12 particles with the Riesz repulsion 1/r⁶ in a periodic 3D cell

12 identical classical particles lie in a periodic cell of volume 12, which is a 1 : 1 : 2 box. They and their images interact by v(r) = 1/r⁶. Enclose e₀, the least value of the energy per particle e.

Bounds, including those on the frustration, are rounded outwards (lower ones down, upper ones up). Gaps come from the printed bounds.

The edges are 1.817, 1.817, 3.634, and the wave exp(2πik·x) with indices (n₁ n₂ n₃) has k² = q/13.208, where q = 4n₁² + 4n₂² + n₃². Take Ewald's split v = s + w with s = ∫ exp(−τr²) τ² dτ/Γ(3) over τ > π, and let a hat denote the Fourier transform. Then e = b + ½ Σ s(r) + ½ Σ m ŵ(k). The first sum is over a particle's partners and images, averaged over particles, and the second over k ≠ 0, with m = |Σ exp(2πik·x)|²/144. The constant is b = [ŵ(0) − w(0)]/2 = 2.58385639. Both sums are nonnegative, so e₀ ≥ 2.58.

A Bravais lattice fits if its reciprocal basis has integer indices with determinant ±12. The best found are:
basis | q | first three r (partners) | ½ Σ s | ½ Σ m ŵ | e, at most
(0 2 0) (1 1 3) (1 1 −3) | 16, 17, 17 | 1.092 (8), 1.211 (2), 1.285 (4) | 0.7558324 | 0.2920977 | 3.6317865
(1 0 3) (1 −1 −3) (1 1 −3) | 13, 17, 17 | 1.06 (4), 1.092 (4), 1.211 (2) | 0.846 | 0.322 | 3.752
(1 1 2) (1 −1 −3) (1 −1 3) | 12, 17, 17 | 0.981 (4), 1.23 (4), 1.285 (6) | 1.096 | 0.363 | 4.043
(1 −1 −2) (1 0 3) (2 1 −1) | 12, 13, 21 | 0.933 (2), 1.113 (2), 1.133 (4) | 1.163 | 0.386 | 4.133
The best of 304 numerical descents is lower by 0.0027672. A particle's nearest partners average 8 at 1.09–1.10, 2 at 1.18 and 2 at 1.21, and its verified energy gives e₀ ≤ 3.6290193.

Following Delsarte and Yudin, move a function g(x) = Σ g_k cos(2πk·x)/12 from the first sum to the second. Both stay nonnegative if g lies below s summed over images and g_k ≥ −ŵ(k), and the bound rises by [g₀ − g(0)]/2. Linear programs find g, and Taylor bounds on boxes prove the inequality. Gaps are relative to the 1.05 between b and the upper bound. Unused waves have g_k = 0, so their ½ Σ m ŵ is dropped, which is listed for the best trial on the same scale. The relaxed (dual) optimum can give an unused wave an impossible m ≤ −0.002, and the first with k² < 5.5 is named.
q up to | waves | lower bound | gap | dropped | violated | seconds
4 | 8 | 2.666 | 92% | 28% | m(1 0 1) = −0.52 | 0.2
9 | 38 | 3.313 | 30% | 28% | m(1 0 3) = −0.018 | 0.3
16 | 60 | 3.435 | 18% | 17% | m(2 0 2) = −0.036 | 0.3
32 | 186 | 3.62598 | 0.29% | under 0.1% | m(1 1 5) = −0.011 | 0.4 (second of two passes)
48 | 352 | 3.6289409 | 0.0075% | under 0.1% | – | 0.4 (second of two passes)
64 | 512 | 3.6290177 | 0.00015% | under 0.1% | – | 0.4 (second of two passes)
So 3.6290177 ≤ e₀ ≤ 3.6290193. The smallest gaps also reflect the solver's tolerance, which tightens from row to row.

Some waves of the best certificate, with m averaged over those related by symmetry (uncertified; 0 means zero within the solvers' tolerance):
indices | number | q | k | ŵ | ŵ + g_k | m, relaxed | m, trial
(0 0 1) | 2 | 1 | 0.275 | 6.36 | 9.21 | 0 | 0
(0 0 2) | 2 | 4 | 0.550 | 2.10 | 3.23 | 0 | 0
(1 0 0) | 4 | 4 | 0.550 | 2.10 | 3.02 | 0 | 0
(1 0 1) | 8 | 5 | 0.615 | 1.51 | 2.08 | 0 | 0
(1 0 2) | 8 | 8 | 0.778 | 0.587 | 0.618 | 0 | 0
(1 1 0) | 4 | 8 | 0.778 | 0.587 | 0.452 | 0 | 0
(0 0 3) | 2 | 9 | 0.825 | 0.434 | 0.526 | 0 | 0
(1 1 1) | 8 | 9 | 0.825 | 0.434 | 0.269 | 0 | 0
(1 1 2) | 8 | 12 | 0.953 | 0.180 | 0.00018 | 0 | 0
(1 0 3) | 8 | 13 | 0.992 | 0.135 | 0 | 0.033 | 0.033
(0 0 4) | 2 | 16 | 1.101 | 0.0577 | 0.043 | 0 | 0
(2 0 0) | 4 | 16 | 1.101 | 0.0577 | 0 | 0.88 | 0.88
(1 1 3) | 8 | 17 | 1.135 | 0.0437 | 0 | 0.94 | 0.94
(2 0 1) | 8 | 17 | 1.135 | 0.0437 | 0.00019 | 0 | 0
(1 0 4) | 8 | 20 | 1.231 | 0.0191 | 0.00021 | 0 | 0
(2 0 2) | 8 | 20 | 1.231 | 0.0191 | 0.040 | 0 | 0
(2 1 0) | 8 | 20 | 1.231 | 0.0191 | 0 | 0.12 | 0.12
(2 1 1) | 16 | 21 | 1.261 | 0.0146 | 5.5×10⁻⁵ | 0 | 0

The infinite fcc crystal has e = 3.6134803. This cell provably frustrates it, by between 0.0155 and 0.0156 per particle.